Ground-state energy in 24 dimensions of matter with the Gaussian core exp(−2r²)

Identical classical particles lie in 24 dimensions at mean density 1, with the pair energy v(r) = exp(−2r²). Bound e₀, the infimum of the energy per particle e over all periodic configurations, with any cell and any number of particles in it.

Bounds are rounded outwards (lower ones down, upper ones up). Gaps come from the printed bounds, and shares of the slack are rounded so that they add up.

Write v = s + w with s ≥ 0 and ŵ ≥ 0. This Gaussian has v̂(0) = (π/2)¹² = 225.7, more than v(0) = 1, so take w = v and s = 0. Poisson summation gives
e = b + ½ Σ n s(r) + ½ Σ m ŵ(k),
where n is the mean number of partners at distance r, m ≥ 0 is the Bragg intensity at |k| > 0 (1 for each reciprocal vector of a lattice), and transforms use exp(−2πik·x). Both sums are nonnegative, as in Onsager's argument, so e₀ ≥ b = [ŵ(0) − w(0)]/2 ≈ (225.6516556 − 1)/2, which rounds down to 112.3258278.

Crystals, with the nonzero sum taken over all shells and its tail bounded:
crystal | first two r (n) | first two k (m) | ½ Σ m ŵ | e, at most
Leech | 2 (196560), 2.449 (1.68×10⁷) | 2 (196560), 2.449 (1.68×10⁷) | 0.059592 | 112.385420
D₂₄⁺ | 1.414 (1104), 2 (170064) | 1.414 (1104), 2 (170064) | 6.4942242 | 118.820053
D₂₄* | 1.029 (48), 1.456 (1104) | 1.374 (1104), 1.943 (170064) | 11.366909 | 123.692737
D₂₄ | 1.374 (1104), 1.943 (170064) | 1.029 (48), 1.456 (1104) | 32.924716 | 145.250544
ℤ²⁴ | 1 (48), 1.414 (1104) | 1 (48), 1.414 (1104) | 46.125279 | 158.451107

The sums can't both be small. For any radial Schwartz function g, Σ n g(r) − Σ m ĝ(k) = ĝ(0) − g(0), so g ≤ s and ĝ ≥ −ŵ give Cohn and Kumar's bound e₀ ≥ b + [ĝ(0) − g(0)]/2. One shell, the same in r and k, satisfies this identity for every cubic in x = πr² times e⁻ˣ if x² − 21x + 91 = 0 and n = m = eˣ/((1/6)x − 1). The larger root is x = 14.89, so r = 2.1769 and n = 1972000. A cubic can thus gain at most (1972000/2)(0 + 1.575×10⁻⁸), which rounds up to 0.0156. With x = πr² and y = πk², the transform takes x, x², x³ times e⁻ˣ to 12 − y, 156 − 26y + y², 2184 − 546y + 42y² − y³ times e⁻ʸ. So
g = (−0.0587 − 0.0184x + 0.00328x² − 0.00012x³) e⁻ˣ has
ĝ = (−0.0299 − 0.00136y − 0.00176y² + 0.00012y³) e⁻ʸ.
Interval arithmetic proves both inequalities for this pair, which gains 0.0144: e₀ ≥ 112.340.

Optimized polynomials, verified in the same way. Gaps are relative to the correlation energy, 0.4404, by which the upper bound undercuts the 112.8258 of uncorrelated particles. The shells (uncertified) are the first with a weight over 0.001 in the relaxed optimum, the cheapest n, m ≥ 0 that obey Poisson's formula to that degree. No configuration need have them.
degree | r (n) | k (m) | lower bound | gap | seconds
3 | 2.177 (1.97×10⁶) | 2.177 (1.97×10⁶) | 112.3413 | 10% | 0.03
7 | 2.073 (5.25×10⁵), 2.66 (1.71×10⁸) | 2.073 (5.25×10⁵), 2.66 (1.71×10⁸) | 112.3622 | 5.3% | 0.04
11 | 2.033 (3.07×10⁵), 2.543 (4.85×10⁷) | 2.032 (3.07×10⁵), 2.543 (4.85×10⁷) | 112.3742 | 2.5% | 0.05
19 | 2.007 (216714), 2.471 (2.15×10⁷) | 2.007 (216714), 2.471 (2.15×10⁷) | 112.38276 | 0.60% | 0.08
31 | 2.001 (198798), 2.452 (1.73×10⁷) | 2.001 (198798), 2.452 (1.73×10⁷) | 112.384634 | 0.18% | 0.2
So 112.384634 ≤ e₀ ≤ 112.385420. Cohn, Kumar, Miller, Radchenko and Viazovska proved the Leech lattice optimal for every Gaussian, so it is the true ground state here.

On the Leech crystal, the slack n (s − g)/2 or m (ŵ + ĝ)/2 of the last g is shared as 0.1% at r = 2, 0.2% at r = 2.449, 0.7% at r = 2.828, 0.1% at k = 2, 0.3% at k = 2.449, 0.8% at k = 2.828 and 97.8% farther out.

With the g of degree 31, Σ n (s − g) is at most twice the gap of 0.000786 in any configuration at least as good as the best crystal here. For r ≤ 1.6, s − g ≥ 6.3×10⁻⁵, so a particle averages at most 25 partners there, where an ideal gas has 153. For r ≤ 1.8, s − g ≥ 2.6×10⁻⁶, so a particle averages at most 605 partners there, where an ideal gas has 2600.